A waveguide of width 4 with two bulges

x | 0 | 2 | 4 | 6 | 12 | 18 | 22 | 23
ceiling | 4 | 8 | 8 | 8 | 4 | 6 | 2 | 1
floor | 0 | 1 | 2 | 2 | 0 | −1 | −2 | −3

Two hard walls run straight between these heights, and level beyond them. Bound the eigenvalues λₙ of −∇² below the continuum.

Bounds are rounded outwards (lower ones down, upper ones up), and all levels with the potential V are rounded down. Gaps and percentages come from the printed numbers, and those over 300% keep two significant digits.

The continuum's edge is π²/16 = 0.6168503. A cross-section of width w costs at least V = π²/w², so the lowest level of −f″ + Vf is a lower bound. Trial states f(x) times the local transverse ground state instead see W = V + (π²(a² + ab + b²)/3 + (a − b)²/4)/w², where a and b are the floor's and ceiling's slopes. So every level of −f″ + Wf is an upper bound (Born–Huang).

x | w | a, b | Ww²
0 to 2 | 4 to 7 | 1/2, 2 | 11π²/4 + 9/16 = 27.70
2 to 4 | 7 to 6 | 1/2, 0 | 13π²/12 + 1/16 = 10.75
4 to 6 | 6 | 0, 0 | π² = 9.870
6 to 12 | 6 to 4 | −1/3, −2/3 | 34π²/27 + 1/36 = 12.46
12 to 18 | 4 to 7 | −1/6, 1/3 | 37π²/36 + 1/16 = 10.21
18 to 22 | 7 to 4 | −1/4, −1 | 23π²/16 + 9/64 = 14.33
22 to 23 | 4 | −1, −1 | 2π² = 19.74

At the energy edge − κ², the solution that decays on the left starts with f′/f = κ. By Sturm, a level lies lower exactly if f has a node or ends with f′/f < −κ. In unit steps, integrate with each step's least V at κ = 0.56, and with its largest W at κ = 0.43. The integration carries unrounded values.

to x | w there | least V | f′/f | largest W | f′/f
1 | 11/2 | 0.326 | 0.375 | 1.731 | 1.039
2 | 7 | 0.201 | 0.194 | 0.916 | 0.768
3 | 13/2 | 0.201 | 0.074 | 0.255 | 0.319
4 | 6 | 0.234 | 0.002 | 0.299 | 0.134
5 | 6 | 0.274 | −0.027 | 0.274 | −0.028
6 | 6 | 0.274 | −0.058 | 0.274 | −0.201
7 | 17/3 | 0.274 | −0.093 | 0.388 | −0.308
8 | 16/3 | 0.307 | −0.098 | 0.438 | −0.437
9 | 5 | 0.347 | −0.061 | 0.498 | −0.650
10 | 14/3 | 0.395 | 0.030 | 0.572 | −1.364
11 | 13/3 | 0.453 | 0.168 | 0.663 | node
12 | 4 | 0.526 | 0.324 | 0.779 | –
13 | 9/2 | 0.487 | 0.381 | 0.638 | –
14 | 5 | 0.395 | 0.343 | 0.504 | –
15 | 11/2 | 0.326 | 0.273 | 0.408 | –
16 | 6 | 0.274 | 0.191 | 0.337 | –
17 | 13/2 | 0.234 | 0.100 | 0.284 | –
18 | 7 | 0.201 | −0.005 | 0.242 | –
19 | 25/4 | 0.201 | −0.111 | 0.367 | –
20 | 11/2 | 0.253 | −0.183 | 0.474 | –
21 | 19/4 | 0.326 | −0.196 | 0.635 | –
22 | 4 | 0.437 | −0.082 | 0.896 | –
23 | 4 | 0.617 | 0.218 | 1.234 | –

The first ends above −0.56 with no node, so no level is below 0.3032. The second has a node, so λ₁ ≤ 0.4320. These and finer steps give these levels, where with V only the first is a bound:

step | levels with V | with W
1 | 0.3136, 0.3224, 0.4697, 0.5464 | 0.4242, 0.4327
1/4 | 0.3290, 0.3398, 0.4943, 0.5714 | 0.4001, 0.4112
1/32 | 0.3338, 0.3457, 0.5020, 0.5791 | 0.3933, 0.4061

Cutting off a lead 1.5 widths down with a Robin wall of coefficient κ leaves a tail that costs at least its threshold minus κ². So λₙ is at least the smaller of that and the cut region's n-th level, which finite elements bound by Lehmann–Goerisch. The same functions, with tails that decay at the rate κ, give upper bounds. Binding is the edge minus the upper bound.

n | κ | lower | upper | binding/edge | gap/binding
1 | 0.4856 | 0.380928 | 0.380929 | 38.2% | 0.00042%
2 | 0.4722 | 0.393747 | 0.393748 | 36.2% | 0.00045%
3 | 0.1339 | 0.598887 | 0.598902 | 2.91% | 0.084%

Neumann cuts at x = 0 and 23 leave level 4 at or above 0.6511, so exactly three levels lie below the edge. Of the binding energies of the first three, in steps of 1/32, V gives 120%, 122% and 640%, and W gives 95%, 94% and nothing. The stepped V also has one spurious level.